A quantum dot of 13 unit cubes in two layers

Layer 1:
A B · ·
C D E ·
F G H ·

Layer 2:
· · · ·
· · I ·
J K L M

Layers are stacked along z, with x to the right and y up the page. Bound the lowest eigenvalue λ of the continuum −∇² in the union of A to M, with ψ = 0 on its surface. Where is the coarse lower bound's slack?

Bounds are rounded outwards (lower ones down, upper ones up). Gaps come from the printed bounds.

Enlarging the dot lowers λ, so the enclosing 4×3×2 box gives λ ≥ π²(1/16 + 1/9 + 1/4) ≥ 4.180. The ball of the same volume 13, with a radius just under 1.4587, lies lower too (Faber–Krahn), so λ ≥ π²/1.4587² ≥ 4.638. Along a wall-to-wall chord of length ℓ, the kinetic energy is at least π²/ℓ² per unit probability. Summed over the axis-parallel chords through a point, 1/ℓ² is 1/9 + 1/9 + 1/4 = 17/36 in F and G; 1/16 + 1/4 + 1/4 = 9/16 in L; 1/9 + 1/4 + 1/4 = 11/18 in E and H; 1/9 + 1/9 + 1 = 11/9 in C and D; 1/16 + 1/4 + 1 = 21/16 in J and K; 1/9 + 1/4 + 1 = 49/36 in A and B; and no less in I and M. So λ ≥ 17π²/36 ≥ 4.660.

A plane section, which costs at least its own lowest level (certified separately), can replace two of the chords. Each cube then pays for its section and for the chord normal to it.

normal | sections and their lower bounds | a cheapest cube | λ ≥
x | EHIL 4.93; ACFJ, BDGK 9.35; M 19.73 | L: 4.93 + π²/16 | 5.54
y | FGHJKLM 3.49; CDEI 9.35; AB 12.33 | F: 3.49 + π²/9 | 4.58
z | ABCDEFGH 2.72; IJKLM 8.03 | E: 2.72 + π²/4 | 5.18

The inscribed 2×3×1 box ABCDFG gives λ ≤ 49π²/36 ≤ 13.44. A better trial state mixes the normalized ground states of four boxes, each extended by zero: u₁ on ABCDFG (2×3×1, level 13.44), u₂ on CDEFGH (3×2×1, level 13.44), u₃ on FGHJKL (3×1×2, level 13.44) and u₄ on EHIL (1×2×2, level 14.81). Where they overlap, (∫uᵢuⱼ, ∫∇uᵢ·∇uⱼ) is (0.656, 7.92) for u₁u₂; (0.174, 0.812) for u₁u₃; (0.360, 2.18) for u₂u₃; (0.214, 1.30) for u₂u₄ and u₃u₄. These are rounded to the safe side, and ψ = 2u₁ + 9u₂ + 10u₃ + 5u₄ has ∫ψ² ≥ 346.036 and ∫|∇ψ|² ≤ 3813.65, so λ ≤ 11.03.

Hersch's method gives each shared face its own number p, and adds p∫ψ² over that face to the energy on one side and −p∫ψ² on the other, which changes nothing in total. Each cube then separates into intervals with these Robin coefficients at their ends (∞ at walls), and λ is at least the lowest cube's level. The table gives each interval's two coefficients and its ground state, with rounded constants and coordinates measured within the cube, and adds up the exact levels, each rounded down.

cube | x ends: ground state | y | z | level ≥
A | (∞, −1.1): sinh(0.553x) | (−1.2, ∞): sinh(0.790(1−y)) | (∞, ∞): sin(πz) | −0.31 − 0.63 + 9.86 = 8.92
B | (1.1, ∞): sin(2.06(1−x)) | (−2.3, ∞): sinh(2.25(1−y)) | (∞, ∞): sin(πz) | 4.24 − 5.06 + 9.86 = 9.04
C | (∞, −0.8): sin(0.759x) | (−1.2, 1.2): exp(−1.2y) | (∞, ∞): sin(πz) | 0.57 − 1.44 + 9.86 = 8.99
D | (0.8, −0.6): sinh(0.513x + 0.76) | (−1, 2.3): sinh(0.841(1−y) + 0.38) | (∞, ∞): sin(πz) | −0.27 − 0.71 + 9.86 = 8.88
E | (0.6, ∞): sin(1.88(1−x)) | (−0.5, ∞): sin(1.17(1−y)) | (∞, 1): sin(2.03z) | 3.53 + 1.35 + 4.11 = 8.99
F | (∞, −1): x | (∞, 1.2): sin(2.09y) | (∞, 1.4): sin(2.15z) | 4.37 + 4.61 = 8.98
G | (1, −0.1): cos(0.781x − 0.91) | (∞, 1): sin(2.03y) | (∞, 1.1): sin(2.06z) | 0.60 + 4.11 + 4.24 = 8.95
H | (0.1, ∞): sin(1.63(1−x)) | (∞, 0.5): sin(1.84y) | (∞, 0.2): sin(1.69z) | 2.66 + 3.37 + 2.85 = 8.88
I | (∞, ∞): sin(πx) | (−1.3, ∞): sinh(0.978(1−y)) | (−1, ∞): (1−z) | 9.86 − 0.96 = 8.90
J | (∞, −0.8): sin(0.759x) | (∞, ∞): sin(πy) | (−1.4, ∞): sinh(1.14(1−z)) | 0.57 + 9.86 − 1.31 = 9.12
K | (0.8, −0.7): sinh(0.668x + 1.2) | (∞, ∞): sin(πy) | (−1.1, ∞): sinh(0.553(1−z)) | −0.45 + 9.86 − 0.31 = 9.10
L | (0.7, 3.3): sin(1.55(1−x) + 0.44) | (∞, 1.3): sin(2.12y) | (−0.2, ∞): sin(1.43(1−z)) | 2.41 + 4.49 + 2.05 = 8.95
M | (−3.3, ∞): sinh(3.29(1−x)) | (∞, ∞): sin(πy) | (∞, ∞): sin(πz) | −10.83 + 9.86 + 9.86 = 8.89

Hence λ ≥ 8.88, set by D and H, which beats the planes' 5.54. Subdividing tightens this. Each row below uses the optimal p on its grid for the lower bound, and Rayleigh–Ritz with piecewise triquadratic functions for the upper one. Graded parts grow as 1:3:5 from both ends.

parts per side | numbers p | functions | lower | upper | gap/upper | time
1 | 18 | 37 | 8.96 | 10.17 | 12% | 10 ms
2 equal | 228 | 531 | 9.20 | 9.94 | 7.4% | 50 ms
4 equal | 2160 | 5383 | 9.50 | 9.86 | 3.7% | 0.6 s
4 graded | 2160 | 5383 | 9.59 | 9.83 | 2.4% | 0.6 s
6 graded | 7668 | 19547 | 9.69 | 9.82 | 1.3% | 5.7 s

With undivided cubes, the best p makes all 13 levels equal, and their Lagrange multipliers act as probabilities. On the best trial state the 13 inequalities have a total slack of 9.82 − 8.96 ≈ 0.86. The shares, uncertified, are:

cube | multiplier | trial probability | slack
G | 22.4% | 24.3% | 27.3%
H | 17.2% | 20.1% | 9.7%
L | 14.9% | 13.2% | 20.3%
E | 11.9% | 11.2% | 15.6%
D | 11.4% | 10.3% | 8.3%
K | 8.8% | 8.3% | 6.5%
F | 3.8% | 4.5% | 4.8%
I | 5.4% | 4.0% | 4.6%
C | 1.9% | 2.1% | 0.7%
J | 1.3% | 1.3% | 0.7%
M | 0.5% | 0.2% | 1.1%
the other two together | 0.5% | 0.5% | 0.4%